Weighted clusters for the spin-1/2 XXZ model on a bond-depleted triangular lattice, J = (−1, −0.3, −0.5), Δ = −4

Spins 1/2 sit on an infinite triangular lattice with 1/4 of its bonds removed. Its 2D cell has four sites (A1, A2, B1, B2), and B1(0,−1) is B1 shifted by (0,−1) cells. Each cell's nine bonds form three symmetry classes:
class 1, J₁ = −1: A1–A2 (making dimers)
class 2, J₂ = −0.3: A1–B1, A1–B2, A2–B1, A2–B2 (making squares)
class 3, J₃ = −0.5: A1–B1(0,−1), A1–B2(−1,1), A2–B1(1,−1), A2–B2(0,1) (making squares)
H = Σ J (SˣᵢSˣⱼ + SʸᵢSʸⱼ + Δ SᶻᵢSᶻⱼ) counts each bond once, with Δ = −4 and ħ = 1. Bound the ground-state energy per site, e.

Bounds are rounded outwards (lower ones down, upper ones up). Unless stated otherwise, gaps and percentages come from the printed numbers.

Let t₁, t₂, t₃ be the means of ⟨SˣSˣ + SʸSʸ⟩ over each class and z₁, z₂, z₃ those of ⟨SᶻSᶻ⟩ over each class. Then e = −0.25 t₁ − 0.3 t₂ − 0.5 t₃ + z₁ + 1.2 z₂ + 2z₃. One bond splits by its total Sᶻ, with levels −1.5, −0.5, 1 in class 1; −0.45, −0.15, 0.3 in class 2; −0.75, −0.25, 0.5 in class 3. Term by term, e ≥ −(1/4) × 1.5 − 0.45 − 0.75 = −1.5750.

Any state bounds e from above. These repeat a unit along the given cell vectors, perhaps with commuting or disjoint gates on top, so that interval arithmetic can evaluate them on the infinite lattice.
optimized unit | repeated by | e ≤
eight unentangled spins | (1,1) (1,−1) | −0.75 + 10⁻⁶
eight spins with 18 commuting gates exp(−iθSᶻSᶻ), one a bond, in local axes | (1,1) (1,−1) | −0.7828
one 16-site cluster | (2,0) (1,−2) | −0.7785
one 16-site cluster joined by four 4-site gates | (2,0) (1,−2) | −0.7836

For Anderson's cluster bound, spread one cell's total couplings, −1 for t₁, −1.2 for t₂, −2 for t₃, 4 for z₁, 4.8 for z₂ and 8 for z₃, over the matching terms in a cluster, to make an operator W. Averaged over its symmetry copies, ⟨W⟩ = 4e in the ground state, so e ≥ λ/4 for its lowest eigenvalue λ. The weights can be tuned, and other terms added with weights that cancel over equivalent places, since neither changes that average. These are six of 50 clusters tried with tuned weights, each the best trade-off of bound and simplicity in its size range, except V, picked as a weaker contrast:
I, a class-3 bond with four of its seven neighbours: A1, B1(0,−1), B2, A2, A2(−1,0), B2(−1,1)
II, a class-1 bond with its six neighbours: A1, A2, B1, B2, B1(0,−1), B2(0,1), B1(1,−1), B2(−1,1)
III, a class-1 bond with its six neighbours and two further sites: A1, A2, B1, B2, B1(0,−1), B2(0,1), B1(1,−1), B2(−1,1), A1(1,0), A2(−1,0)
IV, A1 with its five neighbours and six further sites: A1, A2, B1(0,−1), B2(−1,1), A2(−1,0), B1, B2, B2(0,1), B1(1,−1), A1(1,0), A2(0,−1), A2(−1,1)
V, a class-1 bond with its six neighbours and four further sites: A1, A2, B1, B2, B1(0,−1), B2(0,1), B1(1,−1), B2(−1,1), A1(0,1), A2(0,−1), A1(1,−1), A2(−1,1)
VI, a class-1 bond with its six neighbours and six further sites: A1, A2, B1, B2, B1(0,−1), B2(0,1), B1(1,−1), B2(−1,1), A1(1,0), A2(−1,0), A1(0,1), A2(0,−1), A1(1,−1), A2(−1,1)

The table has certified lower bounds on e, with the number of free weights in brackets. The gap is from a row's best bound to the best trial state's energy, relative to that energy's magnitude, 0.7836.
cluster | sites | bonds by class | equal weights | tuned weights | added pair terms | added four-site terms | gap | seconds
I | 6 | 1+2+4 | −0.8576 | −0.8022 (8) | −0.8022 (10) | −0.8014 (30) | 2.3% | 0.2
II | 8 | 1+4+4 | −0.7963 | none free | none free | none free | 1.6% | 0.2
III | 10 | 1+4+8 | −0.8193 | −0.7921 (2) | none free | not run | 1.1% | 0.6
IV | 12 | 1+6+10 | −0.9195 | −0.7881 (12) | −0.7876 (32) | not run | 0.51% | 4
V | 12 | 1+8+8 | −0.8394 | −0.7931 (4) | none free | not run | 1.2% | 1
VI | 14 | 1+8+12 | −0.8946 | −0.7878 (6) | −0.7872 (12) | not run | 0.46% | 7
On VI, tuned weights close 96% of the gap from −0.8946 and added pair terms 0.54%.

Number the sites of IV from 1 to 12. Each row's terms share its weight evenly.
for | terms | equal weight | mean in a ground state of that W | tuned weight
t₁ | 1–2 | −1 | 0.272 | −1
t₂ | 1–6, 1–7 | −0.4 | 0.037 | −0.61
t₂ | 2–6, 2–7 | −0.4 | 0.014 | −0.425
t₂ | 3–11, 4–12 | −0.4 | 0.085 | −0.165
t₃ | 1–3, 1–4 | −0.4 | 0.027 | −0.862
t₃ | 2–8, 2–9 | −0.4 | 0.047 | −0.681
t₃ | 3–5, 4–5 | −0.4 | 0.096 | −0.299
t₃ | 6–12, 7–11 | −0.4 | 0.228 | 0.007
t₃ | 8–10, 9–10 | −0.4 | 0.135 | −0.165
z₁ | 1–2 | 4 | −0.245 | 4
z₂ | 1–6, 1–7 | 1.6 | −0.184 | 2.374
z₂ | 2–6, 2–7 | 1.6 | 0.182 | 2.404
z₂ | 3–11, 4–12 | 1.6 | −0.219 | 0.022
z₃ | 1–3, 1–4 | 1.6 | −0.201 | 4.913
z₃ | 2–8, 2–9 | 1.6 | −0.201 | 2.979
z₃ | 3–5, 4–5 | 1.6 | −0.241 | 0.054
z₃ | 6–12, 7–11 | 1.6 | −0.245 | 0.062
z₃ | 8–10, 9–10 | 1.6 | −0.239 | −0.008
Equal weights let z₂ be −0.219 on 3–11 but 0.182 on the equivalent 2–6. Tuning gives these two terms the weights 0.011 and 1.2, and both means become −0.006 in a mixture of the tuned W's lowest states. For total Sᶻ = 0, 1, 2, 3, 4, W's lowest levels are −3.1524, −3.1521, −3.1485, −3.1298, −2.5739, and no other sector goes below the least of them. With these rounded weights, interval Cholesky factorization proves W ≥ −3.1525, so e ≥ −0.7882. The table's −0.7881 comes from a separate certificate, with the weights tuned to seven decimals.

That optimum still tells apart operators that the lattice makes equivalent. Added terms equalize the sets (a) and (b) in turn, each the best of up to four tried, using three of the 20 further free weights.
set | added terms | mean just before its turn | weight
(a) | SˣSˣ + SʸSʸ on 5–6, 5–7 | 0.054 | 0.01
(a) | SˣSˣ + SʸSʸ on 6–10, 7–10 | 0.065 | 0.008
(a) | SˣSˣ + SʸSʸ on 8–12, 9–11 | 0.008 | −0.018
(b) | SˣSˣ + SʸSʸ on 2–11, 2–12 | 0.011 | −0.019
(b) | SˣSˣ + SʸSʸ on 5–11, 5–12 | 0.062 | 0.019
The 18 earlier weights are now −1, −0.598, −0.41, −0.192, −0.852, −0.677, −0.31, 0.008, −0.169, 4, 2.379, 2.406, 0.015, 4.99, 2.991, −0.015, 0.046, −0.012. With this rounding, W ≥ −3.1510, so e ≥ −0.7878, a gain of 0.0004. With unrounded weights, the two steps bring 52% and 48% of the gain. The table's −0.7876 comes from a separate certificate, with all 32 free weights tuned to seven decimals.

The best lower bound is the table's entry for VI with added pair terms, whose certificate isn't printed. So −0.7872 ≤ e ≤ −0.7836, which is 0.0336 to 0.0372 below the unentangled state's −0.75. Diagonalizing 16 sites with periods (2,0) (1,−2) gives an uncertified −0.7857.
uncertified mean | optimum of cluster VI | best trial state | difference × coefficient in e
t₁ | 0.1208 | 0.1204 | 0.0001
t₂ | 0.0221 | 0.0096 | 0.0038
t₃ | 0.0807 | 0.0667 | 0.0070
z₁ | −0.2336 | −0.2397 | −0.0061
z₂ | −0.0055 | −0.0025 | 0.0036
z₃ | −0.2349 | −0.2373 | −0.0048
The last column adds up to 0.0036, which is cluster VI's gap.

Retuning cluster IV, without added terms, at other values of Δ gives these bounds, beside some of its uncertified means:
Δ | e ≥ | z₁ | z₂ | z₃
−7 | −1.3335 | −0.25 | −0.002 | −0.25
−6 | −1.1497 | −0.24 | −0.002 | −0.24
−5 | −0.9674 | −0.24 | −0.003 | −0.24
−3 | −0.6155 | −0.21 | −0.01 | −0.22
−2 | −0.4627 | −0.16 | −0.03 | −0.17
0 | −0.3009 | −0.07 | −0.03 | −0.05
Used as a trial state at another Δ, the original ground state has energy e + (−0.25 z₁ − 0.3 z₂ − 0.5 z₃)(Δ + 4), which can't be below that row's bound. Since e ≤ −0.7836, Δ = −3 gives 0.25 z₁ + 0.3 z₂ + 0.5 z₃ ≤ (−0.6155 + 0.7836)/(−1) ≤ −0.168 and Δ = −6 gives 0.25 z₁ + 0.3 z₂ + 0.5 z₃ ≥ (−1.1497 + 0.7836)/2 ≥ −0.184.